Ten bosons on Haldane's sphere at 2l = 9 with gate-screened repulsion

N = 10 bosons share the 10 orbitals of one Landau level on a sphere, a finite shell with l = 9/2. That is one flux quantum above the value 2l = N − 2 of the Moore–Read ν = 1 state. With n_m the number of pairs of angular momentum 2l − m (m even), and Haldane's pseudopotentials V_m as coefficients,
H = 0.7452 n₀ + 0.1812 n₂ + 0.1096 n₄ + 0.0841 n₆ + 0.074 n₈.
These are the rounded values for 1/r − 1/√(r² + 16) (in units of e²/εℓ) in the n = 0 Landau level, with r the chord in magnetic lengths ℓ and radius √(9/2). There is no neutralizing background. Bound the ground-state energy E.

Bounds are rounded outwards (lower ones down, upper ones up), and the certificate's constant down. Gaps come from the printed numbers.

The 5 numbers n_m ≥ 0 sum to 45. Spread evenly over the pair states they give 15.46, the mean energy of all 92,378 states. The occupations 3000050002 of the L_z orbitals give E ≤ 11.54. An unrestricted condensate (90 ms) gives E ≤ 12.47. The best vector in 2,934 occupation states (0.1 s) gives E ≤ 9.67. Gaps to the best upper bound are given as shares of the 5.79 gained below that mean.

Minimizing ⟨H⟩ over mean n_m, under conditions that every state obeys, bounds E from below. The rank-k density multipole has the square G_k = 10 + 2 Σ R_k(m) n_m ≥ 0, where the 6j symbol in R_k(m) = 10(−1)^m{9/2 9/2 9−m; 9/2 9/2 k} makes it a polynomial in x = (9 − m)(10 − m)/49.5 − 1: R₁ = x, R₂ = (99 x² + 2 x − 33)/64.
With G₁ alone, the minimum 6.66 has n₂ = 315/13 and n₄ = 270/13, where R₁ ≈ 0.131, −0.394 and G₁ = 0. Dually, with rounded multipliers, every V_m ≥ 0.1632 + 0.1363 R₁, and Σ R_k n_m ≥ −5, so E ≥ 45·0.1632 − 5·0.1363 ≥ 6.66.
With G₁ and G₂ alone, the minimum 7.91 has n₀ ≈ 1.68, n₂ ≈ 32.25 and n₈ = 365/33, where R₂ ≈ 0.545, −0.485, 0.879 and G₁ = G₂ = 0. Dually, again with rounded multipliers, every V_m ≥ 0.2525 + 0.4268 R₁ + 0.2629 R₂, so E ≥ 45·0.2525 − 5·0.6897 ≥ 7.91.
With G₁, …, G₃ alone, the minimum 8.81 has n₀ ≈ 3.78, n₂ ≈ 26.20, n₆ ≈ 14.24 and n₈ = 17/22, where R₃ ≈ 0.294, −0.261, 0.092, −0.758 and G₁ = G₂ = G₃ = 0.
Each row gives the bound, and the multipole that its minimum violates most, both from unrounded n_m.
conditions | E ≥ | gap | worst multipole | time
G_k, k ≤ 1 | 6.66 | 52% | G₂ = −25 | <1 ms
G_k, k ≤ 2 | 7.91 | 30% | G₃ = −23 | <1 ms
G_k, k ≤ 3 | 8.81 | 15% | all ≥ 0 | <1 ms
Onsager's choice, subtracting the potential's own multipole expansion, gives 7.90 (gap 31%).

A rounded certificate for the full linear program subtracts
0.189 G₁ + 0.126 G₂ + 0.04 G₃
from H, leaving the constant −3.5500 and pair energies ≥ 0.2746. So E ≥ 45·0.2746 − 3.5500 ≥ 8.80. The best trial state's excess of 0.87 over that sits, by unrounded values, in G₃ (38%), G₂ (31%), n₄ (19%) and G₁ (11%), with the other 1% in smaller terms. The unrounded certificate, which isn't printed, proves the stronger 8.81.

In all, 8.81 ≤ E ≤ 9.67, with the lower bound from the unrounded certificate.

The mean n_m at each optimum, and the structure factor from all the unrounded n_m (uncertified):
m | x | spread evenly | linear program | best trial
0 | 0.82 | 15.55 | 3.78 | 5.65
2 | 0.13 | 12.27 | 26.20 | 20.19
4 | −0.39 | 9.00 | 0 | 8.19
6 | −0.76 | 5.73 | 14.24 | 8.54
8 | −0.96 | 2.45 | 0.77 | 2.44
G_k/10 for k = 1, …, 9, linear program: 0, 0, 0, 1.39, 4.55, 2.01, 0.83, 2.44, 1.97.
Best trial: 0.05, 0.21, 0.80, 1.75, 2.75, 2.13, 1.76, 2.09, 1.98.

Adding ⟨H⟩ ≤ 9.67 and extremizing each quantity proves that every ground state has 3.77 ≤ ⟨n₀⟩ ≤ 5.92, 16.35 ≤ ⟨n₂⟩ ≤ 26.59, 6.88 ≤ ⟨G₅⟩ ≤ 46.72 and G₁ ≤ 4.51. As L(L + 1) = 24.75 G₁, its angular momentum is L ≤ 10, out of a possible 45.